Temple's bound for Be₂He₂H₂¹³⁺ as a piece of the body-centred cubic lattice

Nuclei 1–6, of charges 2, 4, 1, 1, 4, 2, are fixed at (0,1,0), (1,0,1), (2,1,0), (3,2,1), (4,1,2) and (5,2,1), in units of 0.6/√3. An electron in ℝ³, at distances r₁, …, r₆ from them, has H = −½Δ − 2/r₁ − 4/r₂ − 1/r₃ − 1/r₄ − 4/r₅ − 2/r₆ in atomic units. We enclose its ground energy E from a trial function's mean ⟨H⟩ and variance σ².

Bounds are rounded outwards (lower ones down, upper ones up), and gaps come from the printed numbers. Each basis's ⟨H⟩ and Eckart's numerator are rounded up, and ρ and Eckart's denominator down.

The point group C₂ makes the sites within {1,6}, {2,5} and {3,4} equivalent. The distances, which the sums use unrounded, are
site | to 1 | to 2 | to 3 | to 4 | to 5 | to 6 | others' charge/distance, summed | ⟨H⟩ in its 1s orbital
1 | 0 | 0.6 | 0.693 | 1.15 | 1.55 | 1.8 | 12.7 | −13.1
2 | 0.6 | 0 | 0.6 | 0.980 | 1.15 | 1.55 | 10.8 | −18.6
3 | 0.693 | 0.6 | 0 | 0.6 | 0.980 | 1.15 | 17.0 | −10.8

The ground state has no node, so the group leaves it unchanged, and all trial functions below are invariant too. If ρ is at most the next level of that symmetry, then ⟨(H−E)(H−ρ)⟩ ≥ 0, so E ≥ ⟨H⟩ − σ²/(ρ − ⟨H⟩) once ⟨H⟩ < ρ. Birman–Schwinger with N Sturmian shells on each of the 6 sites and a bounded tail certifies these floors under the first three such levels:
N | lowest | second | third | time
2 | −27.4 | −19.0 | −16.8 | 20 ms
4 | −21.0 | −13.9 | −13.0 | 30 ms
6 | −20.0 | −13.2 | −12.2 | 0.1 s
8 | −19.8 | −13.0 | −12.1 | 0.6 s
10 | −19.65 | −12.87 | −12.03 | 3.1 s
So take ρ = −12.9.

As a first trial function u, add up
2e^(−6rᵢ²) + e^(−40rᵢ²) for i = 1,6;
e^(−1.2rᵢ²) + 10e^(−6rᵢ²) + 8e^(−40rᵢ²) for i = 2,5;
2e^(−6rᵢ²) for i = 3,4.
With T = −½Δ and V = T − H, normalized u has ⟨T⟩ = 6.72, ⟨V⟩ = 25.96, ‖Tu‖² = 176.08, 2⟨Tu,Vu⟩ = 618.91 and ⟨V²⟩ = 869.16. So ⟨H⟩ is in [−19.24, −19.23] and σ² = ‖Hu‖² − ⟨H⟩² ≈ 176.08 − 618.91 + 869.16 − 369.94, from unrounded integrals, is at most 56.4, which gives E ≥ −19.24 − 56.4/6.33 ≥ −28.2.

Now give each site Gaussians with exponents 0.3×2.5ʲ, j = 0–31 for s, 1–10 for p, 1–6 for d and 2–4 for f, and keep their combinations of that symmetry; the interval integrals take 24 s. Temple uses the Ritz vector, and Lehmann's bound is Temple's maximized over the basis, which grows in j or in angular momentum, whichever gives the smaller σ². The split is the percentage of σ² within 0.03 of a site, from 0.03 to 0.3, and beyond 0.3 (uncertified).
basis | size | ⟨H⟩ | σ² ≤ | split | Temple | Lehmann | its gap/(−E)
s, j≤3 | 12 | −18.61 | 56.8 | 34/54/12 | −28.6 | −22.9 | 22%
s, j≤6 | 21 | −19.37 | 47.6 | 80/16/4 | −26.8 | −22.0 | 13%
s, j≤10 | 33 | −19.39 | 11.9 | 77/9/14 | −21.3 | −20.8 | 7.2%
s, j≤15 | 48 | −19.398 | 3.60 | 27/27/46 | −19.96 | −19.89 | 2.5%
sp, j≤15 | 138 | −19.550 | 1.13 | 84/4/12 | −19.72 | −19.68 | 0.66%
sp, j≤20 | 153 | −19.5506 | 0.277 | 35/17/48 | −19.593 | −19.587 | 0.19%
spd, j≤20 | 243 | −19.5556 | 0.107 | 90/2/8 | −19.572 | −19.571 | 0.079%
spd, j≤25 | 258 | −19.55562 | 0.0206 | 48/13/39 | −19.5588 | −19.5584 | 0.014%
spdf, j≤25 | 321 | −19.55578 | 0.0110 | 89/4/7 | −19.5575 | −19.5574 | 0.0083%
spdf, j≤31 | 339 | −19.555789 | 0.00189 | 37/22/41 | −19.55608 | −19.55605 | 0.0013%
In the last row Temple's bound is 0.00189/6.66 ≈ 0.00028 under ⟨H⟩, and beats the Sturmian floor −19.65.

Raising the top exponent from 2.7×10⁹ to 6.5×10¹¹ divides σ² by 5.8 and lifts Temple's bound by 0.0014, while the unrounded ⟨H⟩ moves by less than 10⁻⁹. A missing cusp costs variance in proportion to (charge × ψ)² at the site. The best ψ has |ψ| = 0.55 at {1,6}, |ψ| = 2.9 at {2,5} and |ψ| = 0.66 at {3,4}, which, counting every site, predicts shares of 1%, 99% and <1%; within 0.03 of the sites, the row spd, j≤20 has 1%, 99% and <1%. In the row s, j≤6, Lehmann's vector cuts Temple's error, measured from −19.555789, 3.0-fold although only 50% of it is the wanted state; 46% is the last row's second Ritz state, at −12.8.

Leaving out some of the 339 functions moves the two unrounded bounds as follows:
left out | ⟨H⟩ rises by | Lehmann falls by
j>10 | 0.00012 | 0.32
exponents up to 0.75 | 8.2×10⁻⁶ | 2.0×10⁻⁵
p | 0.0045 | 0.030
d | 0.0012 | 0.0080
f | 0.00016 | 0.0010
those on {1,6} | 0.010 | 0.055
those on {2,5} | 0.63 | 0.70
those on {3,4} | 0.0058 | 0.023

With ρ = −19 from N = 2, Temple's last gap would be 0.0034 in place of 0.00028. Ignoring symmetry, ρ couldn't exceed the first excited level, about −18.49 (uncertified), which would widen the gap at least 6.2-fold. Lehmann's method with two levels under ρ = −12.1 gives E ≥ −19.55602. Its floor for the second level of this symmetry, with the second Ritz value, puts that level in [−12.8103, −12.8087], which is [6.7454, 6.7474] above E. By Eckart's inequality, at most (⟨H⟩ − E)/(ρ − E) ≤ 0.00024/6.65 ≤ 3.7×10⁻⁵ of the last Ritz vector's squared norm lies outside the true state. Altogether −19.55602 ≤ E ≤ −19.555789.